Exactly solvable pieces for the spin-3/2 Heisenberg model on the bilayer kagome lattice, J = (1, 2/3)

Spins 3/2 sit on the infinite bilayer kagome lattice. Its 2D cell has six sites (A1 to A6), and A2(0,1) is A2 shifted by (0,1) cells. Each cell's 15 bonds form two symmetry classes:
class 1, J₁ = 1: A1–A2, A1–A2(0,1), A1–A3, A1–A3(−1,1), A2–A3, A2–A3(−1,0), A4–A5, A4–A5(−1,1), A4–A6, A4–A6(0,1), A5–A6, A5–A6(1,0) (in a layer, making separate nets)
class 2, J₂ = 2/3: A1–A4, A2–A6, A3–A5 (rungs, making dimers)
H = Σ J Sᵢ·Sⱼ counts each bond once, with ħ = 1. Bound the ground-state energy per site, e.

Decimal bounds are rounded outwards (lower ones down, upper ones up). Gaps and percentages come from the printed numbers.

Let cₖ be the mean of ⟨S·S⟩ over class k. The classes have 2 and 1/2 bonds per site, so e = 2c₁ + (1/3)c₂. An operator inequality on a small piece, averaged over its symmetry copies, constrains c₁ and c₂ in any state. Minimizing e under such constraints gives a lower bound. A piece's sites are numbered as listed, and a sum of spins shares its letter with its quantum number.

Single bonds allow −15/4 ≤ c₁, c₂ ≤ 9/4, so e ≥ −35/4, with the optimum c = (−15/4, −15/4).

Stars.
(a) On the four-arm star {A1, A2, A3, A2(0,1), A3(−1,1)}, K = S₂+S₃+S₄+S₅ and T = S₁+K give S₁·K = (1/2)T(T+1) − (1/2)K(K+1) − 15/8, with minimum −21/2 at (K, T) = (6, 9/2) (next −9 at (5, 7/2), then −15/2 at (4, 5/2)). Its four bonds of class 1 give 4c₁ ≥ −21/2, which the last optimum's −15 violates.
(b) On the five-arm star {A1, A2, A3, A4, A2(0,1), A3(−1,1)}, K = S₂+…+S₆ and T = S₁+K give S₁·K = (1/2)T(T+1) − (1/2)K(K+1) − 15/8, with minimum −51/4 at (K, T) = (15/2, 6) (next −45/4 at (13/2, 5), then −39/4 at (11/2, 4)). Its bonds 1–2, 1–3, 1–5, 1–6 (class 1) and 1–4 (class 2) give 4c₁ + c₂ ≥ −51/4, which the last optimum's −75/4 violates.
By (a) and (b), e = (1/6)(4c₁) + (1/3)(4c₁ + c₂) ≥ −7/4 − 17/4 = −6, now at c = (−21/8, −9/4).

Simplices.
(c) On the triangle {A1, A2, A3}, T = S₁+S₂+S₃ gives S₁·S₂ + S₁·S₃ + S₂·S₃ = (1/2)T(T+1) − 45/8, with minimum −21/4 at T = 1/2 (next −15/4 at 3/2, then −5/4 at 5/2). Its three bonds of class 1 give 3c₁ ≥ −21/4, which the last optimum's −63/8 violates.
By c₂ ≥ −15/4 and (c), e = (1/3)c₂ + (2/3)(3c₁) ≥ −5/4 − 7/2 = −19/4, now at c = (−7/4, −15/4).

Complete multipartite pieces gain nothing, as c = (−7/4, −15/4) still satisfies the one inequality kept for these pieces: 2c₁ + 2c₂ ≥ −12, from equal weights on the square {A1, A5, A3, A4} (opposite corners first).

Pieces with weighted inner bonds.
(d) On the bow tie {A1, A2, A3, A2(0,1), A3(−1,1)}, K = S₂+S₃, L = S₄+S₅, M = K+L and T = S₁+M give 4S₁·M + 3S₄·S₅ + 3S₂·S₃ = 2T(T+1) − 2M(M+1) + (3/2)L(L+1) + (3/2)K(K+1) − 30, with minimum −69/2 at (K, L, M, T) = (1, 1, 2, 1/2), (1, 2, 3, 3/2) and (2, 2, 4, 5/2) (next −63/2), up to swapping like groups of sites. Its six bonds of class 1, counted with their weights, give 22c₁ ≥ −69/2, which the last optimum's −77/2 violates.
(e) On the 6-site piece {A1, A4, A2, A3, A2(0,1), A3(−1,1)}, K = S₃+S₄, L = S₅+S₆, M = S₂+K+L and T = S₁+M give 4S₁·M + 3S₅·S₆ + 3S₃·S₄ = 2T(T+1) − 2M(M+1) + (3/2)L(L+1) + (3/2)K(K+1) − 30, with minimum −87/2 at (K, L, M, T) = (1, 1, 7/2, 2), (1, 2, 9/2, 3) and (2, 2, 11/2, 4) (next −81/2), up to swapping like groups of sites. Its bonds 1–3, 1–4, 1–5, 1–6, 3–4, 5–6 (class 1) and 1–2 (class 2), counted with their weights, give 22c₁ + 4c₂ ≥ −87/2, which the last optimum's −107/2 violates.
By (d) and (e), e = (1/132)(22c₁) + (1/12)(22c₁ + 4c₂) ≥ −23/88 − 29/8 = −171/44, now at c = (−69/44, −9/4).

Trial states give upper bounds.
Point the spins in a plane, with A1 at 0°, A2 at 120°, A3 at 240°, A4 at 180°, A5 at 60°, A6 at 300° in every cell. Then c₁ = (9/4)cos 120° and c₂ = (9/4)cos 180°, so e ≤ −3.
Put A3, A4 and A6 down and A1, A2 and A5 up in every cell. Then 8 of 12 and 3 of 3 bonds are antiparallel, so c = (−3/4, −9/4) and e ≤ −9/4 = −2.25.
On each antiparallel bond, with i up and j down, now apply exp(−2iθ SˣᵢSʸⱼ), and write s = sin θ, u = cos θ. These gates commute, and a partner of spin S shortens a site's mean spin by u^(2S). Summing 2S over a site's partners gives m = 9 (A1, A2, A4, A6) and 15 (A3, A5). With g = uᵐ⁻¹, a gated bond's ⟨S·S⟩ is multiplied by gᵢgⱼ + s(gᵢ + gⱼ), and any other's by u^(2S) for each partner that its ends don't share:
  c₁ = (3/4)u¹² − (3/2)u²² − (3/2)su⁸ − (3/2)su¹⁴
  c₂ = −(3/2)u¹⁶ − (3/4)u²⁸ − 3su⁸ − (3/2)su¹⁴
At s = 0.11, c ≈ (−0.9235, −2.4591) and e ≤ −2.6667.

Each row keeps the pieces above it, except in the last column. Gaps run from the exact fractions above to the −3 of the coplanar state, relative to its magnitude.
pieces added | inequalities kept for these pieces (the strongest for each left side) | e ≥ | gap | e ≥ from these and single bonds
single bonds | 4 | −8.7500 | 192% | −8.7500
stars | 5 | −6.0000 | 100% | −6.0000
simplices | 1 | −4.7500 | 58% | −4.7500
complete multipartite pieces | 1 | −4.7500 | 58% | −8.2500
pieces with weighted inner bonds | 17 | −3.8864 | 30% | −3.8864
The last column also rests on:
  for complete multipartite pieces, e = (5/3)c₁ + (1/6)(2c₁ + 2c₂) ≥ −25/4 − 2 = −33/4
Of the inequalities kept in all rows together, 18 aren't printed above, as no bound in the table needs them.

So −3.8864 ≤ e ≤ −3.0000. The coplanar state, with c = (−9/8, −9/4), leaves slack 39/4 in (d) and 39/4 in (e). Multiplied by 1/132 and 1/12, that is 8% and 92% of the gap of 39/44. With e ≤ −3, single bonds and the lettered inequalities force −1.569 ≤ c₁ ≤ −0.875; c₂ ≤ 0.410.

Varying J₂ alone needs no new inequality. The bound is then a broken line:
J₂ | optimal c | e ≥
0 to 8/11 | (−69/44, −9/4) | −69/22 − (9/8)J₂
8/11 to 2 | (−57/44, −15/4) | −57/22 − (15/8)J₂